Closed-walk bounds for the Γ-matrix Kitaev model on a bond-depleted simple cubic lattice, K = (1, 3, 2, 1)

Spins 3/2, each with five anticommuting Hermitian matrices Γ that square to 1, sit on an infinite simple cubic lattice with 1/4 of its bonds removed. Its 3D cell has four sites (A1, A2, B1, B2), and A1(1,0,0) is A1 shifted by (1,0,0) cells. Each cell's nine bonds form four symmetry classes:
class 1, K₁ = 1: A1–A1(1,0,0), A2–A2(1,0,0) (making chains)
class 2, K₂ = 3: B1–B2, B1–B2(0,1,0) (making chains)
class 3, K₃ = 2: A1–A2 (making dimers)
class 4, K₄ = 1: A1–B1, A1–B2(0,0,−1), A2–B1(0,−1,−1), A2–B2 (making chains)
A site uses a different Γ for each of its bonds in H = Σ K ΓᵢΓⱼ. Bound the ground-state energy per site, e, without assuming a flux sector.

Bounds are rounded outwards (lower ones down, upper ones up). Gaps come from the printed bounds.

Kitaev's mapping turns H into free Majorana fermions with conserved bond signs uᵢⱼ = −uⱼᵢ = ±1. For the best signs, e = −⟨|ε|⟩/2, averaged over the eigenvalues ε of Mᵢⱼ = iKuᵢⱼ. Row sums show |ε| ≤ 8. The moments μₙ = ⟨εⁿ⟩ count closed walks, and odd loops cancel against their reverses. Let w₁, w₂, w₃, w₄, w₅, w₆, w₇ be the mean product of iu around these loops, from −1 (π flux) to 1:
w₁: A1–A2–B2–B1, two squares a cell
w₂: A1–A2–A2(1,0,0)–A1(1,0,0), one square a cell
w₃: A1–B1–B2–A2–A2(1,0,0)–A1(1,0,0), four hexagons a cell
w₄: A1–B1–B2–A2–B1(0,−1,−1)–B2(0,0,−1), one hexagon a cell
w₅: A1–B1–B2(0,1,0)–A2(0,1,0)–B1(0,0,−1)–B2(0,0,−1), one hexagon a cell
w₆: A1–A2–A2(1,0,0)–A2(2,0,0)–A1(2,0,0)–A1(1,0,0), one hexagon a cell
w₇: A1–B1–A2(0,1,1)–A2(1,1,1)–B1(1,0,0)–A1(1,0,0), two hexagons a cell
With ΣK² = 8 at A1 and 20 at B1,
  μ₂ = 14
  μ₄ = 372 + 24w₁ + 8w₂
  μ₆ = 12056 + 1476w₁ + 264w₂ + 72w₃ + 27w₄ + 27w₅ + 12w₆ + 6w₇
  μ₈ = 424380 + 73584w₁ + 8528w₂ + 5664w₃ + 2808w₄ + 2664w₅ + 640w₆ + 528w₇ + 3136v
where −1 ≤ v ≤ 1 averages the 49 further loops a cell that 8 steps can trace.

Cauchy–Schwarz gives e ≥ −√μ₂/2 ≥ −1.8709. An even polynomial that touches t = |ε| from above at 3 and 6 uses more:
  32076 + 6075t² − 108t⁴ + t⁶ − 26244t = (t − 3)²(t − 6)²(99 + 18t + t²) ≥ 0.
Averaging gives 26244⟨|ε|⟩ ≤ 89006 − 1116w₁ − 600w₂ + 72w₃ + 27w₄ + 27w₅ + 12w₆ + 6w₇, which is at most 90866, at w₁ = −1, w₂ = −1, w₃ = 1, w₄ = 1, w₅ = 1, w₆ = 1 and w₇ = 1. So e ≥ −45433/26244 > −1.7312.

For a trial sector, take u = 1 along each bond as listed, but −1 on A1–A1(1,0,0), A1–B1, A2(0,0,1)–A2(1,0,1) and A2(0,0,1)–B2(0,0,1), repeated by (1,0,0), (0,1,2) and (0,1,0). Then w₁ = −1, w₂ = −1, w₃ = 1, w₄ = 1, w₅ = 1, w₆ = 1 and w₇ = 1, and this sector has μ₄ = 340 and μ₆ = 10460. Hölder's inequality gives e ≤ −√(μ₂³/μ₄)/2 ≤ −1.4204, and polynomials under |ε| of degree 8 and 32 give −1.6266 and −1.6925. An uncertified band sum is −1.6959.

Any even polynomial above |ε| on [0, 8] bounds e from below once every loop is given its worst flux. A linear program picks one of each degree, and Sturm's theorem checks it. The last two columns describe the uncertified optimum, and like the gap they use the loop relations.
degree | loop types | e ≥ | with loop relations | relative gap to −1.6925 | touches at t | w₁, w₂, w₃, w₄
2 | 0 | −1.8709 | −1.8709 | 11% | 3.7 | –
4 | 2 | −1.7944 | −1.7944 | 6.0% | 3.3, 8.0 | −1, −1
6 | 7 | −1.7255 | −1.7255 | 1.9% | 2.5, 5.8 | −1, −1, 1, 1
8 | 22 | −1.7211 | −1.7198 | 1.6% | 2.4, 5.6, 8.0 | −1, −1, 1, 1
10 | 97 | −1.7147 | −1.7089 | 0.97% | 2.1, 4.2, 6.1 | −1, −1, 1, 1
The 1946 loop relations at degree 10 are among the linear inequalities that follow when two loops' signs fix that of a third.

The best lower bound is the table's entry for degree 10 with loop relations, from a separate polynomial that isn't printed. So −1.7089 ≤ e ≤ −1.6925. At degree 10 with the loop relations, w₁ ≥ −0.44 would force e ≥ −1.6923, so over 72% of those squares have π flux; and w₂ ≥ −0.4 would force e ≥ −1.6924, so over 70% of those squares have π flux; and w₃ ≤ 0.4 would force e ≥ −1.6924, so over 70% of those hexagons have zero flux. Only w₁, w₂ and w₃ were tested in this way.